Borromean windows of ABCD and its parts, in Morse wells

Particles move in the three-dimensional continuum at zero total momentum, with H = Σkᵢpᵢ² + gΣxᵢⱼ v(rᵢⱼ), p = −i∇ and v(r) = exp(−2r) − exp(−r). Here k = ħ²/2m is 1 for A, 1/10 for B, 1/3 for C and 1/2 for D, and x is 1 for AB, 1 for AC, 1.4 for AD, 0.32 for BC, 0.55 for BD and 0.38 for CD. For ABC, ABD, ACD, BCD and ABCD, numbered as written, bound the critical g above which H has negative spectrum. Which can be bound while none of their parts is?

Bounds are rounded outwards (lower ones down, upper ones up), which can only narrow a proved window. The table's ratios come from the printed bounds, and are also rounded outwards.

Counting nodes at zero energy shows that p² + gv first binds at g₀ ∈ [1.8283, 1.8284]. So a pair binds at g₀(kᵢ + kⱼ)/x, which is in [2.011, 2.012] for AB, [2.437, 2.438] for AC, [1.958, 1.959] for AD, [2.475, 2.476] for BC, [1.994, 1.995] for BD and [4.009, 4.010] for CD.
If the kinetic energy T is at least Σaᵢⱼpᵢⱼ², with each pᵢⱼ conjugate to rᵢⱼ, then H ≥ 0 for g ≤ g₀ min(a/x). The naive shares (kᵢ + kⱼ)/(number of bodies − 1) drop each pair's overall motion, and Hall and Post's (kᵢ + kⱼ)(mᵢ + mⱼ)/Σm do not. Better still, take a simplex with squared edges Dᵢⱼ, put (Dⱼₗ − Dᵢₗ)/2Dᵢⱼ of each spectator's pₗ into pᵢⱼ, match T whenever pᵢ = −pⱼ and the rest vanish, and tune D until a is nearly proportional to x. Shares and their equations are exact rationals, used unrounded, and decimals of a/x are rounded down. In the other direction, a trial state has negative energy above g = ⟨T⟩/⟨−Σxv⟩.

ABC. For AB, AC and BC, the naive a/x = (11/20, 2/3, 0.6770) gives 1.005, and Hall and Post's (0.8642, 8/21, 1.257) gives only 0.696. Edges D₁₂ = 29, D₁₃ = 36 and D₂₃ = 22 give p₁₂ = (p₁ − p₂)/2 − (7/29)p₃, p₁₃ = (p₁ − p₃)/2 − (7/72)p₂ and p₂₃ = (p₂ − p₃)/2 + (7/44)p₁. Matching needs
a₁₂ + 0.3567 a₁₃ + 0.1162 a₂₃ ≈ 1.1
0.5496 a₁₂ + a₁₃ + 0.4344 a₂₃ ≈ 1.333
0.0669 a₁₂ + 0.1622 a₁₃ + a₂₃ ≈ 0.4333
so T ≈ 0.7889 p₁₂² + 0.7901 p₁₃² + 0.2524 p₂₃². Now a/x ≥ (0.7888, 0.7901, 0.7887), and nothing binds up to 1.441. A Gaussian with ⟨r²⟩ ≈ (18.9, 23.2, 14.8) has ⟨T⟩ ≤ 0.2090 and ⟨Σxv⟩ ≤ −0.09716, so its energy is negative from g = 2.152.

ABD. For AB, AD and BD, the naive a/x = (11/20, 15/28, 6/11) gives 0.979, and Hall and Post's (0.9307, 0.2472, 1.006) gives only 0.451. Edges D₁₂ = 43, D₁₃ = 52 and D₂₃ = 33 give p₁₂ = (p₁ − p₂)/2 − (19/86)p₃, p₁₃ = (p₁ − p₃)/2 − (5/52)p₂ and p₂₃ = (p₂ − p₃)/2 + (3/22)p₁. Matching needs
a₁₂ + 0.3554 a₁₃ + 0.1322 a₂₃ ≈ 1.1
0.5197 a₁₂ + a₁₃ + 0.4050 a₂₃ ≈ 1.5
0.0779 a₁₂ + 0.1631 a₁₃ + a₂₃ ≈ 0.6
so T ≈ 0.7009 p₁₂² + 0.9796 p₁₃² + 0.3857 p₂₃². Now a/x ≥ (0.7008, 0.6996, 0.7011), and nothing binds up to 1.279. A Gaussian with ⟨r²⟩ ≈ (19.1, 22.8, 15.3) has ⟨T⟩ ≤ 0.2360 and ⟨Σxv⟩ ≤ −0.1236, so its energy is negative from g = 1.910.

ACD. For AC, AD and CD, the naive a/x = (2/3, 15/28, 1.096) gives 0.979, and Hall and Post's (8/9, 15/28, 1.827) gives 0.979. Edges D₁₂ = 30, D₁₃ = 27 and D₂₃ = 28 give p₁₂ = (p₁ − p₂)/2 + (1/60)p₃, p₁₃ = (p₁ − p₃)/2 − (1/27)p₂ and p₂₃ = (p₂ − p₃)/2 − (3/56)p₁. Matching needs
a₁₂ + 0.2884 a₁₃ + 0.3064 a₂₃ ≈ 1.333
0.2336 a₁₂ + a₁₃ + 0.1993 a₂₃ ≈ 1.5
0.2669 a₁₂ + 0.2143 a₁₃ + a₂₃ ≈ 0.8333
so T ≈ 0.8760 p₁₂² + 1.228 p₁₃² + 0.3362 p₂₃². Now a/x ≥ (0.8760, 0.8773, 0.8847), and nothing binds up to 1.601. A Gaussian with ⟨r²⟩ ≈ (20.5, 18.8, 19.3) has ⟨T⟩ ≤ 0.2824 and ⟨Σxv⟩ ≤ −0.1184, so its energy is negative from g = 2.386.

BCD. For BC, BD and CD, the naive a/x = (0.6770, 6/11, 1.096) gives 0.997, and Hall and Post's (1.173, 0.8727, 0.7309) gives 1.336. Edges D₁₂ = 40, D₁₃ = 35 and D₂₃ = 58 give p₁₂ = (p₁ − p₂)/2 + (23/80)p₃, p₁₃ = (p₁ − p₃)/2 + (9/35)p₂ and p₂₃ = (p₂ − p₃)/2 − (5/116)p₁. Matching needs
a₁₂ + 0.0590 a₁₃ + 0.2950 a₂₃ ≈ 0.4333
0.0452 a₁₂ + a₁₃ + 0.2088 a₂₃ ≈ 0.6
0.6202 a₁₂ + 0.5733 a₁₃ + a₂₃ ≈ 0.8333
so T ≈ 0.2986 p₁₂² + 0.5125 p₁₃² + 0.3543 p₂₃². Now a/x ≥ (0.9330, 0.9319, 0.9324), and nothing binds up to 1.703. A Gaussian with ⟨r²⟩ ≈ (18.7, 17.3, 27.2) has ⟨T⟩ ≤ 0.1320 and ⟨Σxv⟩ ≤ −0.05192, so its energy is negative from g = 2.543.

ABCD. For AB, AC, AD, BC, BD and CD, the naive a/x = (11/30, 4/9, 5/14, 0.4513, 4/11, 0.7309) gives 0.652, and Hall and Post's (0.7562, 1/3, 0.2008, 1.100, 9/11, 0.6853) gives only 0.367. Edges D₁₂ = 124, D₁₃ = 168, D₁₄ = 158, D₂₃ = 107, D₂₄ = 103 and D₃₄ = 155 give p₁₂ = (p₁ − p₂)/2 − (61/248)p₃ − (55/248)p₄, p₁₃ = (p₁ − p₃)/2 − (17/336)p₂ − (1/112)p₄, p₁₄ = (p₁ − p₄)/2 − (21/316)p₂ − (13/316)p₃, p₂₃ = (p₂ − p₃)/2 + (22/107)p₁ + (26/107)p₄, p₂₄ = (p₂ − p₄)/2 + (17/103)p₁ + (24/103)p₃ and p₃₄ = (p₃ − p₄)/2 − (1/31)p₁ − (2/155)p₂. Matching needs
a₁₂ + 0.3032 a₁₃ + 0.3209 a₁₄ + 0.0867 a₂₃ + 0.1122 a₂₄ + 0.00037 a₃₄ ≈ 1.1
0.5565 a₁₂ + a₁₃ + 0.2928 a₁₄ + 0.4979 a₂₃ + 0.0046 a₂₄ + 0.2833 a₃₄ ≈ 1.333
0.5210 a₁₂ + 0.2590 a₁₃ + a₁₄ + 0.0014 a₂₃ + 0.4423 a₂₄ + 0.2188 a₃₄ ≈ 1.5
0.0645 a₁₂ + 0.2020 a₁₃ + 0.00064 a₁₄ + a₂₃ + 0.0713 a₂₄ + 0.2631 a₃₄ ≈ 0.4333
0.0774 a₁₂ + 0.0017 a₁₃ + 0.1880 a₁₄ + 0.0661 a₂₃ + a₂₄ + 0.2373 a₃₄ ≈ 0.6
0.00059 a₁₂ + 0.2412 a₁₃ + 0.2106 a₁₄ + 0.5520 a₂₃ + 0.5373 a₂₄ + a₃₄ ≈ 0.8333
so T ≈ 0.5977 p₁₂² + 0.5930 p₁₃² + 0.8391 p₁₄² + 0.1899 p₂₃² + 0.3272 p₂₄² + 0.2326 p₃₄². Now a/x ≥ (0.5977, 0.5930, 0.5993, 0.5935, 0.5949, 0.6121), and nothing binds up to 1.084. A Gaussian with ⟨r²⟩ ≈ (17.8, 23.5, 22.4, 15.4, 15.2, 22.2) has ⟨T⟩ ≤ 0.3164 and ⟨Σxv⟩ ≤ −0.1942, so its energy is negative from g = 1.630.

Sums of correlated Gaussians (their number and time in brackets) give upper bounds. The last column is the critical g relative to the g at which one of the cluster's pairs first binds, so it is at most 1.
cluster | critical g ≥ | ≤, small basis | ≤, large basis | ratio
ABC | 1.441 | 1.750 (8, 0.2 s) | 1.728 (32, 1.1 s) | [0.716, 0.860]
ABD | 1.279 | 1.555 (8, 0.1 s) | 1.536 (32, 1.0 s) | [0.652, 0.785]
ACD | 1.601 | 1.920 (8, 0.1 s) | 1.890 (32, 1.5 s) | [0.817, 0.966]
BCD | 1.703 | 2.034 (8, 0.1 s) | 1.991 (32, 0.9 s) | [0.853, 0.999]
ABCD | 1.084 | 1.406 (10, 0.2 s) | 1.385 (48, 3.2 s) | [0.553, 0.708]
ABC is bound with no bound part for 1.728 < g ≤ 2.011. ABD is bound with no bound part for 1.536 < g ≤ 1.958. ACD is bound with no bound part for 1.890 < g ≤ 1.958. BCD is bound with no bound part for 1.991 < g ≤ 1.994. ABCD has negative spectrum before any pair does, but ABD is only excluded up to 1.279, so which of them binds first is undecided.